A two-dimensional donor in a disc with a magnetic field, a flux line and a Neumann wall: local-energy bounds

In effective atomic units, H = ½(−i∇ + A)² − 1/r acts in the 2D continuum region r < 10, with ∂ψ/∂r = 0 at r = 10. The vector potential A_φ = 0.025r + (1/3)/r describes a uniform field B = 0.05 and a line of 1/3 flux quanta at the centre. States go as e^(imφ). The wave function is regular at r = 0. Bound E, the second level with m = −2, from both sides. Levels are counted within that sector.

Bounds are rounded outwards (lower ones down, upper ones up). Gaps come from the printed numbers.

Here ½(m/r + A_φ)² = (25/18)/r² − 1/24 + 0.0003125r², so the kinetic energy has angular momentum 5/3.

Put r = 10x and write the radial function as r^(5/3) f(x). On 0 < x < 1,
  Hf = [−12x f″ − 52f′ − (240 + 100x − 75x³)f]/(2400x).
The boundary condition is f′(1) = −(5/3)f(1). Any such f with one simple node and a bounded local energy e = Hf/f is the second eigenfunction of H − e, with eigenvalue 0, so E lies between the extremes of e. The node is put at x = 3/5. For e to stay finite, f needs f′(0) = −(60/13)f(0) (the cusp) and f″(3/5) = −(65/9)f′(3/5).

The simplest choice is f = 339417 − 1566540x + 2744910x² − 2197100x³ + 670625x⁴ = (3 − 5x)(113139 − 333615x + 358945x² − 134125x³). Then e = (−621372 − 1114660x + 956185x² − 2321725x³ + 5384175x⁴ − 2011875x⁵)/(54306720 − 160135200x + 172293600x² − 64380000x³), which is least near x = 0.72 and greatest at x = 1, so −0.172 ≤ E ≤ 0.130.

Degree 6 allows:
  f = (3 − 5x)(819 − 2415x + 3085x² − 2105x³ + 740x⁴ − 100x⁵) = 2457 − 11340x + 21330x² − 21740x³ + 12745x⁴ − 4000x⁵ + 500x⁶,
  f′ = −11340 + 42660x − 65220x² + 50980x³ − 20000x⁴ + 3000x⁵,
  f″ = 42660 − 130440x + 152940x² − 80000x³ + 15000x⁴,
  2400x·Hf = −254340x + 971520x² − 1217365x³ + 264700x⁴ + 949250x⁵ − 1350500x⁶ + 905875x⁷ − 300000x⁸ + 37500x⁹,
  e = (−16956 + 36508x − 20311x² − 16205x³ + 36275x⁴ − 29575x⁵ + 11100x⁶ − 1500x⁷)/(393120 − 1159200x + 1480800x² − 1010400x³ + 355200x⁴ − 48000x⁵).
Expand both polynomials in x^j(1 − x)^(7 − j):
j | numerator | denominator | ratio
0 | −16956 | 393120 | −0.0431
1 | −82184 | 1592640 | −0.0516
2 | −157339 | 2781120 | −0.0566
3 | −163600 | 2764800 | −0.0592
4 | −94955 | 1696800 | −0.0560
5 | −29546 | 630720 | −0.0468
6 | −5244 | 128640 | −0.0408
7 | −664 | 11520 | −0.0576
The denominators are positive, so f has no other zero and e is a weighted mean of the ratios. Rows 3 and 6, rounded outwards, prove −0.0592 ≤ E ≤ −0.0407. Subdivision sharpens that to −0.0577 ≤ E ≤ −0.0431, with e least at x = 1.

Degree 7 does better:
  f = (3 − 5x)(2808 − 8280x + 10977x² − 8619x³ + 4362x⁴ − 1369x⁵ + 205x⁶) = 8424 − 38880x + 74331x² − 80742x³ + 56181x⁴ − 25917x⁵ + 7460x⁶ − 1025x⁷,
  f′ = −38880 + 148662x − 242226x² + 224724x³ − 129585x⁴ + 44760x⁵ − 7175x⁶,
  f″ = 148662 − 484452x + 674172x² − 518340x³ + 223800x⁴ − 43050x⁵,
  2400x·Hf = −1025568x + 4457736x² − 7198932x³ + 4633260x⁴ + 1163685x⁵ − 4364650x⁶ + 3713575x⁷ − 1841275x⁸ + 559500x⁹ − 76875x¹⁰,
  e = (−341856 + 916152x − 872724x² + 89880x³ + 537695x⁴ − 558725x⁵ + 306650x⁶ − 102675x⁷ + 15375x⁸)/(6739200 − 19872000x + 26344800x² − 20685600x³ + 10468800x⁴ − 3285600x⁵ + 492000x⁶).
Expand both polynomials in x^j(1 − x)^(8 − j):
j | numerator | denominator | ratio
0 | −341856 | 6739200 | −0.05073
1 | −1818696 | 34041600 | −0.05343
2 | −4031628 | 75938400 | −0.05309
3 | −5051208 | 97466400 | −0.05183
4 | −3968365 | 78436800 | −0.05059
5 | −2042241 | 40504800 | −0.05042
6 | −668191 | 13149600 | −0.05081
7 | −123498 | 2452800 | −0.05035
8 | −10228 | 201600 | −0.05073
Rows 1 and 7, rounded outwards, prove −0.05343 ≤ E ≤ −0.05034. Subdivision sharpens that to −0.05248 ≤ E ≤ −0.05058, with e least near x = 0.27.

The next level in the sector is Δ ≈ 0.216 higher. Polynomials that share a numerical solution's node, near x = 0.5982, are fitted to flatten e about its energy. Checked exactly, they give:
degree | lower | upper | gap/Δ | seconds
6 | −0.0527 | −0.0487 | 0.019 | 0.01
8 | −0.05141 | −0.05128 | 6.0e-4 | 0.02
10 | −0.0513403 | −0.0513390 | 6.0e-6 | 0.03
12 | −0.051339688 | −0.051339668 | 9.3e-8 | 0.03

At E ≈ −0.05134 the eigenfunction's series begins 1 − 4.62x + 8.84x² − 9.77x³ + 7.46x⁴ − 4.73x⁵, and f/8424 begins 1 − 4.62x + 8.82x² − 9.58x³ + 6.67x⁴ − 3.08x⁵. The printed f of degree 7 has ⟨r⟩ ≈ 6.400, against 6.421 for the eigenfunction (both uncertified). Its bounds are 0.0088 Δ apart, while its mean energy is only 1.7e-5 Δ below E (from unrounded values). With the node held at 3/5, the fit of degree 12 gives only −0.0527 ≤ E ≤ −0.0504, a gap of 0.011 Δ.

Local-energy bounds on the same level with ∂ψ/∂r = −σψ at r = 10:
σ | lower | upper
0 | −0.05134 | −0.05133
0.1 | −0.03769 | −0.03768
1 | 0.01430 | 0.01431
∞ (ψ = 0) | 0.04515 | 0.04516
The level crosses zero between σ = 0.1 and 1.